One biased qubit and two modes with rotating-wave and transverse coupling

With Pauli matrices X, Y, Z and untruncated oscillators a and b, in units of a's quantum,
H = 0.1X + 1.5Z + a†a + 2b†b + [(0.6X − 0.6iY)a† + h.c.] + 0.5X(b + b†).
Bound the ground energy E from below, by sums of squares and by constraints on the ground state's moments.

Bounds are rounded outwards (lower ones down, upper ones up). Gaps and percentages come from the printed numbers, unless stated otherwise.

H is real. A Ritz state with up to 6 quanta gives E ≤ −1.56358261, which is S ≈ 0.0603 below the uncoupled level at −1.5033. Dropping the squares A†A with A = 0.6X − 0.6iY + a and 2A†A with A = 0.25X + b leaves −0.845 + 0.1X + 0.78Z, so E ≥ −1.6314, a gap of 1.1 S.

Any other squares A†A may be dropped too, if what remains acts on the qubit alone. Letting A combine a, a†, b, b† and qubit operators of the same symmetry gives −1.5648, closing 98% of that gap. Further terms in A, the best pair first, with the runners-up in brackets:
Zb and Zb†: −1.56379, 99.7% closed (in their place, the pair with Za would reach about −1.56433 and that with iYa −1.56454).

Pruned and rounded, such a certificate is H = R + Σ Qᵢⱼvᵢ†vⱼ, with Q positive semidefinite and given by its lower triangle:
v = (X, iY, Z, a, a†, b, b†),
Q = [0.799; −0.75, 0.73; −0.048, 0.05, 0.008; 0.612, −0.598, 0.001, 0.995; −0.012, 0.002, −0.001, 0, 0.005; 0.366, −0.134, 0.011, −0.001, −0.089, 1.973; 0.134, −0.134, −0.011, 0.089, 0.001, 0, 0.027].
Expanding reproduces H's terms with oscillators, here up to adjoints:
Xa: 0.612 − 0.012 = 0.6
iYa: 0.598 + 0.002 = 0.6
Xb: 0.366 + 0.134 = 0.5
a†a: 0.995 + 0.005 = 1
b†b: 1.973 + 0.027 = 2
Za: 0.001 − 0.001 = 0
iYb: 0.134 − 0.134 = 0
Zb: 0.011 − 0.011 = 0
ab: 0.089 − 0.089 = 0
b†a: −0.001 + 0.001 = 0
What remains is R = −1.569, so E ≥ −1.569. This short version closes 92% of the first gap.

Allowing every A that is linear in the oscillators is the same as minimizing ⟨H⟩ over moments of degree 2 with all ⟨A†A⟩ ≥ 0, and gives −1.563637. An eigenstate also has ⟨[H, O]⟩ = 0, which that optimum violates. For example, with shares from unrounded bounds:
[H, iYa] = −0.6 − 0.6Z + 3Xa − iYa − 0.2Za − 1.2(Za² + Za†a) − Zab − Zb†a has the mean 3.4e-4. Imposed alone, it closes under 1% of what is left.
[H, Xb] = −0.5 − 2Xb + 3iYb + 1.2(Zab − Za†b) has the mean 2.0e-4. Imposed alone, it closes under 1% of what is left.
[H, iYb] = −0.5Z + 3Xb − 2iYb − 0.2Zb − 1.2(Zab + Za†b) − Zb² − Zb†b has the mean 2.3e-4. Imposed alone, it closes under 1% of what is left.
A ground state has ⟨O†[H, O]⟩ ≥ 0 as well, since O cannot lower its energy. The cases that limit the fourth moments are
O = a²: ⟨1.2Xa†²a − 1.2iYa†²a + 2a†²a²⟩ ≤ 0.
O = ab: ⟨0.5Xa†b†a + 0.6Xa†b†b − 0.6iYa†b†b + 3a†b†ab⟩ ≤ 0.
O = b²: ⟨Xb†²b + 4b†²b²⟩ ≤ 0.

In the table O runs over the products whose commutator fits the degree, and ⟨Oᵢ†[H, Oⱼ]⟩ is a positive matrix.
constraints | moments | lower bound | gap/S | time
degree 2: squares | 32 | −1.563637 | 9.0e-4 | 10 ms
and [H, O] | 32 | −1.563617 | 5.7e-4 | 20 ms
and O†[H, O] | 32 | −1.563617 | 5.7e-4 | 30 ms
degree 4: squares alone | 145 | −1.563637 | 9.0e-4 | 60 ms
and O†[H, O] for O = a², ab, b² | 145 | −1.56358273 | 2.0e-6 | 70 ms
and [H, O] | 145 | −1.56358267 | 1.0e-6 | 70 ms
and O†[H, O] | 145 | −1.56358263* | 3.3e-7 | 0.1 s
*Proved, but the solver was too inaccurate to tell whether these constraints give more.
Squares of degree 4 alone gain nothing, as their quartic terms cannot cancel. The solver's residuals are bounded with the ground state's ‖aᵏψ‖ ≤ 1.2ᵏ and ‖bᵏψ‖ ≤ 0.25ᵏ, which follow from taking those powers for O. Maximizing ⟨H⟩ under the last row's constraints gives E ≤ −1.5635825 with no trial state.

With ⟨H⟩ held below the Ritz bound, the sixth row encloses these moments of the equal mixture of ground states:
moment | first row's optimum (uncertified) | proved
⟨X⟩ | −0.143 | [−0.1425, −0.1424]
⟨Z⟩ | −0.965 | [−0.9653, −0.9652]
⟨Xa⟩ | −0.024 | [−0.0236, −0.0234]
⟨iYa⟩ | 0.001 | [0.0012, 0.0013]
⟨Xb⟩ | −0.117 | [−0.1168, −0.1167]
⟨a²⟩ | 0.015 | [0.0148, 0.0149]
⟨a†a⟩ | 0.010 | [0.0094, 0.0095]
⟨b†b⟩ | 0.016 | [0.0162, 0.0163]